Order of two Bloch levels at Γ in a tetragonal lattice with space group P4nc

A particle in the infinite continuum has H = −∇² + V, with

V = 0.1 C₁ − 0.1 C₂ + 0.2 C₃ − 0.1 C₄
C₁ = sin 2z
C₂ = cos x cos z + cos y cos z
C₃ = cos x sin z + cos y sin z
C₄ = sin 2x sin y − sin x sin 2y

The coordinates are the phases bᵢ·r of the cell's reciprocal basis, so ∇² = ∂x² + ∂y² + 0.25∂z², with energies in units of ħ²b₁²/2m. Reciprocal vectors G = (h, j, l) have integer entries, and |G|² = h² + j² + 0.25l².

At Bloch vector k = (0, 0, 0), sector A is even under (x, y, z) → (−y + π, −x + π, z + π), and odd under (−x + π, y + π, z + π). Sector B is even under (y + π, x + π, z + π), and odd under (−y + π, −x + π, z + π). Bound their lowest levels, E_A and E_B, and Δ = E_B − E_A.

Bounds are rounded outwards (lower ones down, upper ones up). Percentages and bounds on Δ come from the printed numbers.

Term by term V ≥ −(0.1×1 + 0.1×2 + 0.2×2 + 0.1×2) = −0.9, and subdividing the cell proves V ≥ v = −0.537.

Sector A has symmetrized waves of kinetic energy 1, 2, 2, …, of which 13 are needed.

function | kinetic energy t | mean square
f₁ = cos x − cos y | 1 | 1
f₂ = sin x sin y | 2 | 1/4
f₃ = cos x sin 2z − cos y sin 2z | 2 | 1/2
f₄ = sin x sin y sin 2z | 3 | 1/8
f₅ = cos 2x cos z − cos 2y cos z | 4.25 | 1/2
f₆ = cos 2x sin z − cos 2y sin z | 4.25 | 1/2
f₇ = cos x cos 4z − cos y cos 4z | 5 | 1/2
f₈ = cos 2x cos 3z − cos 2y cos 3z | 6.25 | 1/2
f₉ = cos 2x sin 3z − cos 2y sin 3z | 6.25 | 1/2
f₁₀ = sin 2x sin 2y | 8 | 1/4
f₁₁ = sin 2x sin 2y sin 2z | 9 | 1/8
f₁₂ = sin 3x sin y + sin x sin 3y | 10 | 1/2
f₁₃ = sin 3x sin y sin 2z + sin x sin 3y sin 2z | 11 | 1/4

C₁f₁ = f₃
C₂f₁ = (1/2) f₅
C₃f₁ = (1/2) f₆
C₄f₁ = f₂ − f₁₀ + (1/2) f₁₂
Vf₁ = −0.1 f₂ + 0.1 f₃ − 0.05 f₅ + 0.1 f₆ + 0.1 f₁₀ − 0.05 f₁₂
C₁f₃ = (1/2) f₁ − (1/2) f₇
C₂f₃ = (1/4) f₆ + (1/4) f₉
C₃f₃ = (1/4) f₅ − (1/4) f₈
C₄f₃ = f₄ − f₁₁ + (1/2) f₁₃
Vf₃ = 0.05 f₁ − 0.1 f₄ + 0.05 f₅ − 0.025 f₆ − 0.05 f₇ − 0.05 f₈ − 0.025 f₉ + 0.1 f₁₁ − 0.05 f₁₃

So f₁ has energy θ = 1, and squared couplings (after normalization) w₂ = 0.1²/4 = 0.0025, w₃ = 0.1²/2 = 0.005, w₅ = 0.05²/2 = 0.00125, w₆ = 0.1²/2 = 0.005, w₁₀ = 0.1²/4 = 0.0025 and w₁₂ = 0.05²/2 = 0.00125. Orthogonal to f₁ and f₃, H ≥ t + v ≥ 2 − 0.537 = 1.463. So E = 0.9867 is a lower bound if the Schur complement of H − E on f₁ and f₃ is nonnegative. Each other function lowers that by at most the product of its couplings over t + v − E, which leaves [[a, b], [b, c]], with
a = 0.0133 − 0.0025/0.4763 − 0.00625/2.7263 − 0.0025/6.4763 − 0.00125/8.4763 ≥ 0.00522
c = 0.50665 − 0.00125/1.4763 − 0.0015625/2.7263 − 0.00125/3.4763 − 0.0015625/4.7263 − 0.00125/7.4763 − 0.000625/9.4763 ≥ 0.5043
|b| = |0.05 + 0.0025/2.7263| ≤ 0.05092
As a > 0 and ac ≥ b², E_A ≥ 0.9867. From above, f₁ + u f₃ has energy (1 + 0.1 u + u²)/(1 + 0.5 u²), and u = −0.1 gives E_A ≤ 0.9951.

Sector B starts at t = 1, 1.25, 1.25, …, of which 20 are needed.

function | t | mean square
g₁ = sin x − sin y | 1 | 1
g₂ = sin x sin z + sin y sin z | 1.25 | 1/2
g₃ = sin(x + y) | 2 | 1/2
g₄ = sin x sin 2z − sin y sin 2z | 2 | 1/2
g₅ = sin x cos 2z − sin y cos 2z | 2 | 1/2
g₆ = sin(x − y) sin z | 2.25 | 1/4
g₇ = sin(x − y) cos z | 2.25 | 1/4
g₈ = sin 2x + sin 2y | 4 | 1
g₉ = sin 2x sin z − sin 2y sin z | 4.25 | 1/2
g₁₀ = sin 2x cos z − sin 2y cos z | 4.25 | 1/2
g₁₁ = sin(x − y) cos 3z | 4.25 | 1/4
g₁₂ = sin(2x − y) + sin(x − 2y) | 5 | 1
g₁₃ = sin(2x + y) sin z + sin(x + 2y) sin z | 5.25 | 1/2
g₁₄ = sin(2x − y) sin 2z + sin(x − 2y) sin 2z | 6 | 1/2
g₁₅ = sin(2x − y) cos 2z + sin(x − 2y) cos 2z | 6 | 1/2
g₁₆ = sin(2x + 2y) | 8 | 1/2
g₁₇ = sin 3x sin z + sin 3y sin z | 9.25 | 1/2
g₁₈ = sin(3x + y) + sin(x + 3y) | 10 | 1
g₁₉ = sin(3x − y) − sin(x − 3y) | 10 | 1
g₂₀ = sin(3x − 2y) sin z − sin(2x − 3y) sin z | 13.25 | 1/2

C₁g₁ = g₄
C₂g₁ = g₇ + (1/2) g₁₀
C₃g₁ = g₆ + (1/2) g₉
C₄g₁ = (1/2) g₃ − (1/2) g₈ + (1/2) g₁₆ − (1/4) g₁₈ + (1/4) g₁₉
Vg₁ = −0.05 g₃ + 0.1 g₄ + 0.2 g₆ − 0.1 g₇ + 0.05 g₈ + 0.1 g₉ − 0.05 g₁₀ − 0.05 g₁₆ + 0.025 g₁₈ − 0.025 g₁₉
C₁g₆ = (1/2) g₇ − (1/2) g₁₁
C₂g₆ = (1/4) g₄ + (1/4) g₁₄
C₃g₆ = (1/4) g₁ − (1/4) g₅ + (1/4) g₁₂ − (1/4) g₁₅
C₄g₆ = −(1/4) g₂ + (1/4) g₁₃ − (1/4) g₁₇ + (1/4) g₂₀
Vg₆ = 0.05 g₁ + 0.025 g₂ − 0.025 g₄ − 0.05 g₅ + 0.05 g₇ − 0.05 g₁₁ + 0.05 g₁₂ − 0.025 g₁₃ − 0.025 g₁₄ − 0.05 g₁₅ + 0.025 g₁₇ − 0.025 g₂₀

Here θ = 1, and w₃ = 0.05²/2 = 0.00125, w₄ = 0.1²/2 = 0.005, w₆ = 0.2²/4 = 0.01, w₇ = 0.1²/4 = 0.0025, w₈ = 0.05² = 0.0025, w₉ = 0.1²/2 = 0.005, w₁₀ = 0.05²/2 = 0.00125, w₁₆ = 0.05²/2 = 0.00125, w₁₈ = 0.025² = 0.000625 and w₁₉ = 0.025² = 0.000625. Keeping g₁ and g₆, with E = 0.712 below 1.25 − 0.537:
a = 0.288 − 0.00625/0.751 − 0.0025/1.001 − 0.0025/2.751 − 0.00625/3.001 − 0.00125/6.751 − 0.00125/8.751 ≥ 0.2738
c = 0.3845 − 0.0003125/0.001 − 0.0015625/0.751 − 0.000625/1.001 − 0.000625/3.001 − 0.0025/3.751 − 0.0003125/4.001 − 0.0015625/4.751 − 0.0003125/8.001 − 0.0003125/12.001 ≥ 0.0679
|b| = |0.05 + 0.00125/0.751 + 0.00125/1.001| ≤ 0.053
As a > 0 and ac ≥ b², E_B ≥ 0.712. From above, g₁ + u g₆ has energy (1 + 0.1 u + 0.5625 u²)/(1 + 0.25 u²), and u = −0.16 gives E_B ≤ 0.993.

So far −0.2831 ≤ Δ ≤ 0.0063, which leaves the order open. Now let P project on a sector's n functions of least kinetic energy, listed above or not. Ritz's upper bound ignores the rest. Schur's lower bound keeps the couplings to them, but lowers V to −0.537 among them. Aronszajn's lowers W = V + 0.537 ≥ 0 to WP(PWP)⁻¹PW, and also bounds the second level, which Temple's inequality needs.

sector | n | Ritz (upper) | Schur | Aronszajn | Temple | (upper − best lower)/splitting | time
A | 1 | 1.000 | 0.981 | 0.982 | 0.962 | 172% | 5 ms
A | 4 | 0.9926 | 0.9895 | 0.9895 | 0.9819 | 30% | 5 ms
A | 11 | 0.99044 | 0.98988 | 0.98988 | 0.98661 | 5.3% | 5 ms
A | 27 | 0.99007 | 0.98991 | 0.98991 | 0.98880 | 1.5% | 8 ms
A | 65 | 0.98992430 | 0.98992418 | 0.98992418 | 0.98992251 | 0.0011% | 16 ms
B | 1 | 1.00 | 0.71 | 0.71 | no bound | 2764% | 4 ms
B | 3 | 1.000 | 0.966 | 0.968 | 0.805 | 305% | 5 ms
B | 8 | 0.9828 | 0.9788 | 0.9789 | 0.9193 | 37% | 6 ms
B | 23 | 0.97979 | 0.97940 | 0.97940 | 0.96614 | 3.7% | 8 ms
B | 55 | 0.97958 | 0.97942 | 0.97942 | 0.97313 | 1.5% | 17 ms
B | 123 | 0.97943151 | 0.97943136 | 0.97943136 | 0.97942041 | 0.0014% | 46 ms

Hence −0.01049294 ≤ Δ ≤ −0.01049267, and B is lower. Among all the levels at this k (uncertified), E_A is band 8 and E_B is shared by bands 6 and 7.

First-order perturbation theory gives Δ = 0, missing the splitting. Second order gives 1 − 0.0075/1 − 0.00625/3.25 − 0.0025/7 − 0.00125/9 ≈ 0.99008 for A, which is provably too high, by about 1.5% of |Δ|. For B it gives 1 − 0.00625/1 − 0.0125/1.25 − 0.0025/3 − 0.00625/3.25 − 0.00125/7 − 0.00125/9 ≈ 0.98068, which is provably too high, by about 12% of |Δ|.

Against E_B ≈ 0.979431, at n = 8 the Ritz value, 0.982768, is 0.003337 too high and the Schur bound, 0.978854, is 0.000577 too low. The omitted part of the state has mean kinetic energy 4.4 and mean potential −0.05 (uncertified), where the bound assumes −0.537. Giving every omitted function the least of their kinetic energies, 3, makes the Schur bound 0.974650, which multiplies its error by 8.3. Using the floor −0.9 instead makes the Schur bound 0.978271, which multiplies its error by 2.0.